Order of two Bloch levels at U in an orthorhombic lattice with space group Pbam

A particle in the infinite continuum has H = −∇² + V, with

V = −0.4 C₁ − 0.4 C₂ + 0.2 C₃
C₁ = cos x cos y
C₂ = cos x cos y cos z
C₃ = sin 2x sin y

The coordinates are the phases bᵢ·r of the cell's reciprocal basis, so ∇² = ∂x² + 1.5∂y² + 2∂z², with energies in units of ħ²b₁²/2m. Reciprocal vectors G = (h, j, l) have integer entries, and |G|² = h² + 1.5j² + 2l².

At Bloch vector k = (1/2, 0, 1/2), sector A is even under (x, y, z) → (−x, −y, z) and (x, y, −z). Sector B is odd under (−x + π, y + π, z) and (x, y, −z). Bound their lowest levels, E_A and E_B, and Δ = E_B − E_A.

Bounds and percentage ranges are rounded outwards (lower limits down, upper ones up), and each term in a sum's upper bound is rounded up. Percentages and bounds on Δ come from the printed numbers.

Term by term V ≥ −(0.4×1 + 0.4×1 + 0.2×1) = −1, and subdividing the cell proves V ≥ v = −0.801.

Sector A has symmetrized waves of kinetic energy 0.75, 2.25, 2.25, …, of which eleven are needed.

function | kinetic energy t | mean square
f₁ = cos(x/2) cos(z/2) | 0.75 | 1/4
f₂ = cos(x/2 + y) cos(z/2) | 2.25 | 1/4
f₃ = cos(x/2 − y) cos(z/2) | 2.25 | 1/4
f₄ = cos(3x/2 + y) cos(z/2) | 4.25 | 1/4
f₅ = cos(3x/2 − y) cos(z/2) | 4.25 | 1/4
f₆ = cos(x/2 + y) cos(3z/2) | 6.25 | 1/4
f₇ = cos(x/2 − y) cos(3z/2) | 6.25 | 1/4
f₈ = cos(5x/2 + y) cos(z/2) | 8.25 | 1/4
f₉ = cos(5x/2 − y) cos(z/2) | 8.25 | 1/4
f₁₀ = cos(3x/2 + y) cos(3z/2) | 8.25 | 1/4
f₁₁ = cos(3x/2 − y) cos(3z/2) | 8.25 | 1/4

C₁f₁ = (1/4) f₂ + (1/4) f₃ + (1/4) f₄ + (1/4) f₅
C₂f₁ = (1/8) f₂ + (1/8) f₃ + (1/8) f₄ + (1/8) f₅ + (1/8) f₆ + (1/8) f₇ + (1/8) f₁₀ + (1/8) f₁₁
C₃f₁ = −(1/4) f₄ + (1/4) f₅ − (1/4) f₈ + (1/4) f₉
Vf₁ = −0.15 f₂ − 0.15 f₃ − 0.2 f₄ − 0.1 f₅ − 0.05 f₆ − 0.05 f₇ − 0.05 f₈ + 0.05 f₉ − 0.05 f₁₀ − 0.05 f₁₁

So f₁ has energy θ = 0.75, and squared couplings (after normalization) w₂ = 0.15² = 0.0225, w₃ = 0.15² = 0.0225, w₄ = 0.2² = 0.04, w₅ = 0.1² = 0.01, w₆ = 0.05² = 0.0025, w₇ = 0.05² = 0.0025, w₈ = 0.05² = 0.0025, w₉ = 0.05² = 0.0025, w₁₀ = 0.05² = 0.0025 and w₁₁ = 0.05² = 0.0025. W = V − v is nonnegative with mean 0.801 in f₁, so Cauchy–Schwarz gives W ≥ |Wf₁⟩⟨Wf₁|/⟨f₁, Wf₁⟩ (Aronszajn). This rank-one term lifts the lowest level of −∇² + v from −0.051 to at least E, for any E between that and the next level, 1.449, at which Σ w/(t + v − E) ≤ 0.801²/(E + 0.051) − 0.801. At E = 0.678 the left side is 0.045/0.771 + 0.05/2.771 + 0.005/4.771 + 0.01/6.771 ≤ 0.0584 + 0.0181 + 0.0011 + 0.0015 = 0.0791 and the right is at least 0.0791, so E_A ≥ 0.678. V averages 0 in f₂, so f₁ + u f₂ has energy (0.75 − 0.3 u + 2.25 u²)/(1 + u²), and u = 0.099 gives E_A ≤ 0.736.

Sector B starts at t = 0.75, 2.25, 2.25, …, of which eleven are needed.

function | t | mean square
g₁ = cos(x/2) sin(z/2) − sin(x/2) sin(z/2) | 0.75 | 1/2
g₂ = sin(x/2 + y) sin(z/2) + cos(x/2 − y) sin(z/2) | 2.25 | 1/2
g₃ = cos(x/2 + y) sin(z/2) + sin(x/2 − y) sin(z/2) | 2.25 | 1/2
g₄ = sin(3x/2 + y) sin(z/2) − cos(3x/2 − y) sin(z/2) | 4.25 | 1/2
g₅ = cos(3x/2 + y) sin(z/2) − sin(3x/2 − y) sin(z/2) | 4.25 | 1/2
g₆ = sin(x/2 + y) sin(3z/2) + cos(x/2 − y) sin(3z/2) | 6.25 | 1/2
g₇ = cos(x/2 + y) sin(3z/2) + sin(x/2 − y) sin(3z/2) | 6.25 | 1/2
g₈ = sin(5x/2 + y) sin(z/2) + cos(5x/2 − y) sin(z/2) | 8.25 | 1/2
g₉ = cos(5x/2 + y) sin(z/2) + sin(5x/2 − y) sin(z/2) | 8.25 | 1/2
g₁₀ = sin(3x/2 + y) sin(3z/2) − cos(3x/2 − y) sin(3z/2) | 8.25 | 1/2
g₁₁ = cos(3x/2 + y) sin(3z/2) − sin(3x/2 − y) sin(3z/2) | 8.25 | 1/2

C₁g₁ = (1/4) g₂ + (1/4) g₃ − (1/4) g₄ + (1/4) g₅
C₂g₁ = −(1/8) g₂ − (1/8) g₃ + (1/8) g₄ − (1/8) g₅ + (1/8) g₆ + (1/8) g₇ − (1/8) g₁₀ + (1/8) g₁₁
C₃g₁ = −(1/4) g₄ − (1/4) g₅ + (1/4) g₈ − (1/4) g₉
Vg₁ = −0.05 g₂ − 0.05 g₃ − 0.1 g₅ − 0.05 g₆ − 0.05 g₇ + 0.05 g₈ − 0.05 g₉ + 0.05 g₁₀ − 0.05 g₁₁

Here θ = 0.75, and w₂ = 0.05² = 0.0025, w₃ = 0.05² = 0.0025, w₅ = 0.1² = 0.01, w₆ = 0.05² = 0.0025, w₇ = 0.05² = 0.0025, w₈ = 0.05² = 0.0025, w₉ = 0.05² = 0.0025, w₁₀ = 0.05² = 0.0025 and w₁₁ = 0.05² = 0.0025. Now W has mean 0.801, and E = 0.736 lies between −0.051 and 1.449. The sum is 0.005/0.713 + 0.01/2.713 + 0.005/4.713 + 0.01/6.713 ≤ 0.0071 + 0.0037 + 0.0011 + 0.0015 = 0.0134, against 0.801²/0.787 − 0.801 ≥ 0.0142, so E_B ≥ 0.736. V averages 0 in g₅, so g₁ + u g₅ has energy (0.75 − 0.2 u + 4.25 u²)/(1 + u²), and u = 0.029 gives E_B ≤ 0.748.

So far 0 ≤ Δ ≤ 0.07, which leaves the order open. Now let P project on a sector's n functions of least kinetic energy, listed above or not. Ritz's upper bound ignores the rest. Schur's lower bound keeps the couplings to them, but lowers V to −0.801 among them. Aronszajn's lowers W = V + 0.801 ≥ 0 to WP(PWP)⁻¹PW, and also bounds the second level, which Temple's inequality needs.

sector | n | Ritz (upper) | Schur | Aronszajn | Temple | (upper − best lower)/splitting | time
A | 1 | 0.750 | 0.671 | 0.678 | 0.592 | 190% | 4 ms
A | 3 | 0.721 | 0.699 | 0.700 | 0.664 | 56% | 5 ms
A | 7 | 0.7063 | 0.7034 | 0.7034 | 0.6947 | 7.7% | 9 ms
A | 17 | 0.70385 | 0.70372 | 0.70372 | 0.70315 | 0.34% | 6 ms
A | 41 | 0.7037373 | 0.7037345 | 0.7037346 | 0.7037076 | 0.0071% | 11 ms
A | 94 | 0.70373471 | 0.70373470 | 0.70373470 | 0.70373469 | 2.6×10⁻⁵% | 27 ms
B | 1 | 0.750 | 0.736 | 0.736 | 0.707 | 37% | 4 ms
B | 3 | 0.7467 | 0.7404 | 0.7404 | 0.7255 | 17% | 5 ms
B | 7 | 0.7439 | 0.7412 | 0.7412 | 0.7336 | 7.1% | 5 ms
B | 17 | 0.741564 | 0.741553 | 0.741553 | 0.741492 | 0.029% | 6 ms
B | 41 | 0.74155462 | 0.74155378 | 0.74155378 | 0.74154535 | 0.0022% | 11 ms
B | 94 | 0.74155383 | 0.74155382 | 0.74155382 | 0.74155382 | 2.6×10⁻⁵% | 26 ms

Hence 0.03781911 ≤ Δ ≤ 0.03781913, and A is lower. Among all the levels at this k (uncertified), E_A is shared by bands 1 and 2 and E_B is shared by bands 3 and 4.

First-order perturbation theory gives Δ = 0, missing the splitting. Second order gives 0.75 − 0.045/1.5 − 0.05/3.5 − 0.005/5.5 − 0.01/7.5 ≈ 0.70347186 for A, which is provably too low, by 0.69% to 0.70% of |Δ|. For B it gives 0.75 − 0.005/1.5 − 0.01/3.5 − 0.005/5.5 − 0.01/7.5 ≈ 0.74156710, which is provably too high, by about 0.035% of |Δ|.

Against E_A ≈ 0.703735, at n = 7 the Ritz value, 0.706269, is 0.002534 too high and the Schur bound, 0.703419, is 0.000316 too low. The omitted part of the state has mean kinetic energy 7.3 and mean potential −0.09 (uncertified), where the bound assumes −0.801. Giving every omitted function the least of their kinetic energies, 6.25, makes the Schur bound 0.702703, which multiplies its error by 3.3. Using the floor −1 instead makes the Schur bound 0.703316, which multiplies its error by 1.3.